Charge transfer with eight strictly correlated electrons on 9 sites of a simple cubic lattice

A finite lattice model has eight electrons, at most two per site. The sites are A (0,0,0), B (1,0,0), C (4,0,0), D (3,1,0), E (4,1,0), F (5,1,0), G (5,2,0), H (4,1,1), J (5,1,1). The softened Coulomb pair energy 300/√(r² + 9) is rounded to w = 95, 90, 87, 83, 80, 71, 69, 67, 60, 59, 58, 56, 51, 50, 49 at squared distances r² = 1, 2, 3, 4, 5, 9, 10, 11, 16, 17, 18, 20, 26, 27, 29. A pair on one site has w = 100. For 0 ≤ x ≤ 1 the mean occupations are ρ = A 1.1, B 0.6, C 1.1, D x, E 0.6, F 1.1, G 0.6, H 1.1, J 1.8 − x. A plan is a mixture of configurations (lists of occupied sites) with these means, and V(x) is the least mean repulsion of any plan.

The pair energies are
    A   B   C   D   E   F   G   H   J
A 100  95  60  69  59  51  49  58  50
B     100  71  80  69  59  56  67  58
C         100  90  95  90  80  90  87
D             100  95  83  80  90  80
E                 100  95  90  95  90
F                     100  95  90  95
G                         100  87  90
H                             100  95
J                                 100

Lower bounds. For a potential u on the sites, let c be the least of repulsion minus summed u over the 2907 configurations. Averaging over a plan gives V(x) ≥ c + Σ u_i ρ_i(x), a line of slope u_D − u_J. Each u below is optimal at the stated x, and a configuration that attains c is in brackets.
1. At x = 0, u = (0, 48, 174, 156, 192, 180, 147, 186, 176) has c = 2118 − 1057 = 1061 (AACEEGJJ) and Σuρ = 1143 − 20x, so V ≥ 2204 − 20x.
2. At x = 1, u = (0, 51, 158, 157, 175, 149, 118, 161, 136) has c = 2150 − 935 = 1215 (AACDFFHH) and Σuρ = 966 + 21x, so V ≥ 2181 + 21x.
3. Lines 1 and 2 cross at x ≈ 0.56, where u = (0, 49, 161, 156, 178, 156, 125, 172, 151) has c = 2121 − 947 = 1174 (AACCFGHH) and Σuρ = 1020.9 + 5x, so V ≥ 2194.9 + 5x.
4. Lines 1 and 3 cross at x ≈ 0.36, where u = (0, 49, 168, 158, 187, 173, 142, 181, 168) has c = 2118 − 1020 = 1098 (AACEEGJJ) and Σuρ = 1103.4 − 10x, so V ≥ 2201.4 − 10x.
5. Lines 2 and 3 cross at x ≈ 0.87, where u = (0, 50, 160, 156, 177, 154, 123, 171, 149) has c = 2121 − 939 = 1182 (AACCFGHH) and Σuρ = 1011.7 + 7x, so V ≥ 2193.7 + 7x.
6. Lines 1 and 4 cross at x = 0.26, where u = (0, 49, 175, 158, 193, 180, 147, 186, 175) has c = 2118 − 1058 = 1060 (AACEEGJJ) and Σuρ = 1143.5 − 17x, so V ≥ 2203.5 − 17x.
7. Lines 3 and 4 cross at x ≈ 0.43, where u = (0, 49, 163, 158, 182, 163, 132, 176, 158) has c = 2118 − 975 = 1143 (AACEEGJJ) and Σuρ = 1054.4, so V ≥ 2197.4.
8. Lines 2 and 5 cross at x ≈ 0.91, where u = (0, 50, 158, 156, 175, 150, 119, 161, 137) has c = 2121 − 907 = 1214 (AACCFGHH) and Σuρ = 968.9 + 19x, so V ≥ 2182.9 + 19x.
9. Lines 1 and 6 cross at x ≈ 0.17, where u = (0, 49, 174, 157, 193, 180, 148, 187, 176) has c = 2118 − 1060 = 1058 (AACEEGJJ) and Σuρ = 1145.9 − 19x, so V ≥ 2203.9 − 19x.

Upper bounds. At both ends, and wherever the highest line changes, a plan attains it:
x = 0: 0.2 ABCFGHJJ + 0.2 ABEFFHJJ + 0.2 ACCEGHJJ + 0.1 AACEEGJJ + 0.1 ABCFFHHJ + 0.1 ABCFFHJJ + 0.1 ACCFGHHJ costs 0.2·2148 + 0.2·2199 + 0.2·2286 + 0.1·2118 + 0.1·2191 + 0.1·2181 + 0.1·2284 = 2204.
Lines 1 and 9, x = 0.1: 0.3 ABCFFHHJ + 0.2 ACCEGHJJ + 0.1 AACEEGJJ + 0.1 ABCEFGJJ + 0.1 ABCFGHJJ + 0.1 ABEFFHJJ + 0.1 ACDFGHJJ costs 0.3·2191 + 0.2·2286 + 0.1·2118 + 0.1·2154 + 0.1·2148 + 0.1·2199 + 0.1·2256 = 2202.
Lines 9 and 6, x = 0.4/2 = 0.2: 0.4 ABCFFHHJ + 0.2 ACDFGHJJ + 0.1 AACEEGJJ + 0.1 ABCEEGJJ + 0.1 ABCEFGJJ + 0.1 ACCEGHJJ costs 0.4·2191 + 0.2·2256 + 0.1·2118 + 0.1·2167 + 0.1·2154 + 0.1·2286 = 2200.1.
Lines 6 and 4, x = 2.1/7 = 0.3: 0.4 ABCFFHHJ + 0.2 ABCEEGJJ + 0.2 ACDFGHJJ + 0.1 AACEEGJJ + 0.1 ACCDFGHJ costs 0.4·2191 + 0.2·2167 + 0.2·2256 + 0.1·2118 + 0.1·2256 = 2198.4.
Lines 4 and 7, x = 4/10 = 0.4: 0.4 ABCFFHHJ + 0.2 ABCEEGJJ + 0.1 AACEEGJJ + 0.1 ACCDFGHJ + 0.1 ACDDFGJJ + 0.1 ACDFGHHJ costs 0.4·2191 + 0.2·2167 + 0.1·2118 + 0.1·2256 + 0.1·2233 + 0.1·2269 = 2197.4.
Lines 7 and 3, x = 2.5/5 = 0.5: 0.4 ABCFFHHJ + 0.2 ABCEEGJJ + 0.2 ACDDFGHJ + 0.1 AACEEGJJ + 0.1 ACCDFGHJ costs 0.4·2191 + 0.2·2167 + 0.2·2251 + 0.1·2118 + 0.1·2256 = 2197.4.
Lines 3 and 5, x = 1.2/2 = 0.6: 0.3 ABCFFHHJ + 0.25 ABCEEGJJ + 0.2 ACDDFGHJ + 0.1 AACEFFHH + 0.1 ACCDDGJJ + 0.05 ABCFFGHH costs 0.3·2191 + 0.25·2167 + 0.2·2251 + 0.1·2169 + 0.1·2235 + 0.05·2165 = 2197.9.
Lines 5 and 8, x = 10.8/12 = 0.9: 0.3 ABCDFFHJ + 0.2 ABCEEGHJ + 0.2 ACDDFGHJ + 0.1 AACEFFHH + 0.1 ABCEFGHH + 0.1 ACCDDGJJ costs 0.3·2176 + 0.2·2189 + 0.2·2251 + 0.1·2169 + 0.1·2188 + 0.1·2235 = 2200.
Lines 8 and 2, x = 1.9/2 = 0.95: 0.25 ABCDFFHJ + 0.25 ABCEEGHJ + 0.2 ACDDFGHJ + 0.1 AACDFFHH + 0.05 ABCEFFHH + 0.05 ABCEFGHH + 0.05 ACCDDFGJ + 0.05 ACCDDGJJ costs 0.25·2176 + 0.25·2189 + 0.2·2251 + 0.1·2150 + 0.05·2219 + 0.05·2188 + 0.05·2248 + 0.05·2235 = 2200.95.
x = 1: 0.3 ABCEEGHJ + 0.2 ABCDFFHJ + 0.2 ACDDFGHJ + 0.1 AACDFFHH + 0.1 ABCDFFHH + 0.1 ACCDDFGJ costs 0.3·2189 + 0.2·2176 + 0.2·2251 + 0.1·2150 + 0.1·2201 + 0.1·2248 = 2202.
Mixing neighbouring plans attains it in between, so V is exact throughout. Its greatest sag below its end-to-end chord is 5.8, and relative to that the largest gap was 85% with 2 lines, 18% with 3, 9.3% with 4, 5.7% with 5 or 6, 1.5% with 7 and 1.1% with 8.

At a kink two potentials are optimal, so their difference stops a combination of counts n from fluctuating:
x | slope | in every optimal plan
0.1 | −20 → −19 | n(ACFJ) = 5
0.2 | −19 → −17 | n(CD) − n(GHJ) = −2
0.3 | −17 → −10 | 7n(ABD) + 2n(GH) + n(E) = 18, and also n(ABD) = 2
0.4 | −10 → 0 | 2n(ABD) + n(CEH) = 7
0.5 | 0 → 5 | 7n(AB) + 5n(CD) + 3n(EH) = 25, and also n(FGJ) = 3
0.6 | 5 → 7 | 3n(B) + 2n(AD) + n(CEH) = 8
0.9 | 7 → 19 | 6n(J) + 5n(H) + 2n(FG) + n(CE) = 16, and also n(HJ) = 2
0.95 | 19 → 21 | n(BD) − n(FGJ) = −1
For any bias b between 7 and 19, V(x) − bx is least at x = 0.9.